An off-centre donor in a parabolic wire

The confinement has ω_x = 0.25 and ω_y = 0.25. In effective atomic units and without spin, H = ½p² + 0.03125(x − 1)² + 0.03125y² − 1/r. Enclose E, the lowest level with odd parity under y → −y and odd parity under z → −z, in the 3D continuum.

Bounds, including intermediate ones, are rounded outwards (lower ones down, upper ones up), and each ε up to which W ≥ 0 is proved is rounded down. Gaps and percentages come from the printed numbers.

Expanded, H = H₀ − 1/r with H₀ = ½p² + 0.03125ρ² − 0.0625x + 0.03125, where ρ² = x² + y². Its normal modes have Ω = 0.25 along x; Ω = 0.25 along y, with one quantum of 0.25 for the odd parity, and motion along z is free. So its spectrum in the sector starts at E₀ = 0.5.

Dropping the harmonic terms leaves the Coulomb level n = 3, so E ≥ −1/18. Giving 0.205p² to the attraction puts its level n = 3 at −(1/18)/0.41. Then H₀ − 0.205p² starts at 0.5·√0.59 ≥ 0.3840. Together, E ≥ 0.2484. From above, the trial function r² e^(−λr) with nℓ, abs(m) = 3d, 1 has ⟨H⟩ = 0.5λ² − (1/3)λ + 0.03125 + 0.25/λ², and λ = 0.94 gives E ≤ 0.4427.

To prove E ≥ ε, show that H − ε has no negative eigenvalue. For a share t of the kinetic energy, write H − ε = [t(p² + λ²)/2 − 1/r] + W. The bracket is diagonal in the Sturmians, which are Coulomb functions with the common exponent λ and ⟨1/r⟩ = 1. Its entries are tλn − 1, with n = radial nodes + ℓ + 1, so only the first few are negative. If W ≥ 0, then W ≥ WP(PWP)⁻¹PW for any projector P (Aronszajn), and with P on a few Sturmians that leaves a finite matrix. For one function φ, with w = ⟨s, Wφ⟩ on each Sturmian s, the determinant changes sign, so that one negative eigenvalue is lifted, if ⟨φ, Wφ⟩ + Σw²/(tλn − 1) < 0. Sturmians left out of a table have w = 0.

Take t = 0.28, λ = 1 and ε = 0.279. Then H₀ − 0.14p² starts at 0.5·√0.72 ≥ 0.42426. That is at least ε + tλ²/2 = 0.419, so W ≥ 0. For the single Sturmian φ with nℓ, abs(m) = 3d, 1,
  Wφ = [2.16/r − 0.74775 + 0.03125ρ² − 0.0625x]φ.
The table has each operator's element between s and φ at λ = 1. By scaling, w is their sum with the weights −0.74775, 0.03125 and −0.0625, plus 2.16 for s = φ.
s (nℓ, abs(m)) | overlap | ρ² | x | w | tλn − 1 | w²/(tλn − 1)
3d, 1 | 3 | 24 | 0 | 0.6668 | −0.16 | −2.779
4d, 1 | −√6/2 | −12√6 | 0 | −0.002756 | 0.12 | 6.3e-5
4f, 2 | 0 | 0 | −2√6 | 0.3062 | 0.12 | 0.7813
5d, 1 | 0 | 24√21/7 | 0 | 0.4910 | 0.4 | 0.6027
5f, 2 | 0 | 0 | √3 | −0.1083 | 0.4 | 0.02932
5g, 1 | 0 | −30√14/7 | 0 | −0.5011 | 0.4 | 0.6278
6d, 1 | 0 | −6√14/7 | 0 | −0.1002 | 0.68 | 0.01476
6g, 1 | 0 | 6√35/7 | 0 | 0.1585 | 0.68 | 0.03694
The last column and ⟨φ, Wφ⟩ = 0.6668 add up to −0.019 < 0. That lifts the bracket's only negative entry, so E ≥ 0.279.

Now P takes all Sturmians with n ≤ N. The upper bound is Rayleigh–Ritz's in the same shells, with its own λ, and both are checked in interval arithmetic.
N | functions | λ | t | lower | upper | gap/binding | seconds, given λ
3 | 1 | 1 | 0.28 | 0.279 | 0.45 | 1.0 | 0.01
4 | 3 | 0.85 | 0.32 | 0.296 | 0.401 | 0.63 | 0.01
5 | 7 | 1 | 0.25 | 0.308 | 0.361 | 0.32 | 0.01
7 | 22 | 1.2 | 0.18 | 0.323 | 0.3416 | 0.11 | 0.02
9 | 50 | 1.2 | 0.17 | 0.3304 | 0.3361 | 0.034 | 0.02
12 | 125 | 1.5 | 0.12 | 0.33342 | 0.33446 | 0.0063 | 0.06
16 | 308 | 1.5 | 0.12 | 0.334030 | 0.334125 | 5.7e-4 | 0.3
19 | 525 | 1.5 | 0.119 | 0.334084 | 0.334101 | 1.0e-4 | 2
The binding energy obeys 0.165899 ≤ E₀ − E ≤ 0.165916, and relative gaps use its lower end. The earlier lower bounds fall short of the best upper one by 235% (free atom), 52% (shared kinetic energy) and 33% (one-function projection). For a host like GaAs (mass 0.067, permittivity 12.5) the energy unit is 11.7 meV, so this level lies about 1.94 meV below E₀.

Keeping only the lowest angular momenta, at N = 16 and the same λ, with t searched afresh:
max ℓ | its weight in ψ at N = 19 (uncertified) | lower | upper
2 | 0.7253 | 0.264 | 0.415
3 | 0.0630 | 0.290 | 0.388
4 | 0.1517 | 0.312 | 0.354
5 | 0.0175 | 0.319 | 0.348
6 | 0.0294 | 0.3266 | 0.3397

At N = 16 and λ = 1.5, a small t leaves more Sturmians with tλn < 1, and a large t makes W ≥ 0 fail sooner:
t | 1/(tλ) | W ≥ 0 is proved up to ε = | lower
0.01 | 66.7 | 0.4862 | none found
0.03 | 22.2 | 0.4586 | none found
0.07 | 9.52 | 0.4034 | 0.33372
0.12 | 5.56 | 0.33404 | 0.334030
0.23 | 2.90 | 0.1799 | 0.179

The best Ritz function's moments (uncertified), with the first trial's in brackets, are ⟨1/r⟩ ≈ 0.239 (0.313), ⟨x²⟩ ≈ 2.54 (2.26), ⟨y²⟩ ≈ 5.47 (6.79), ⟨z²⟩ ≈ 17.8 (6.79) and ⟨x⟩ ≈ 0.832 (0).

Other levels, bounded the same way:
sector | level | lower | upper | level − E ≥ | ≤
even in y, even in z | 1 | −0.42065 | −0.42064 | −0.75476 | −0.75472
even in y, odd in z | 1 | 0.03557 | 0.03559 | −0.29854 | −0.29849
odd in y, even in z | 1 | 0.16446 | 0.16447 | −0.16965 | −0.16961

Varying a factor on the confining frequencies:
factor | E₀ | binding at least | at most
0.3 | 0.15 | 0.12004 | 0.12005
0.7 | 0.35 | 0.15140 | 0.15143
1 | 0.5 | 0.16589 | 0.16592
1.4 | 0.7 | 0.17975 | 0.18020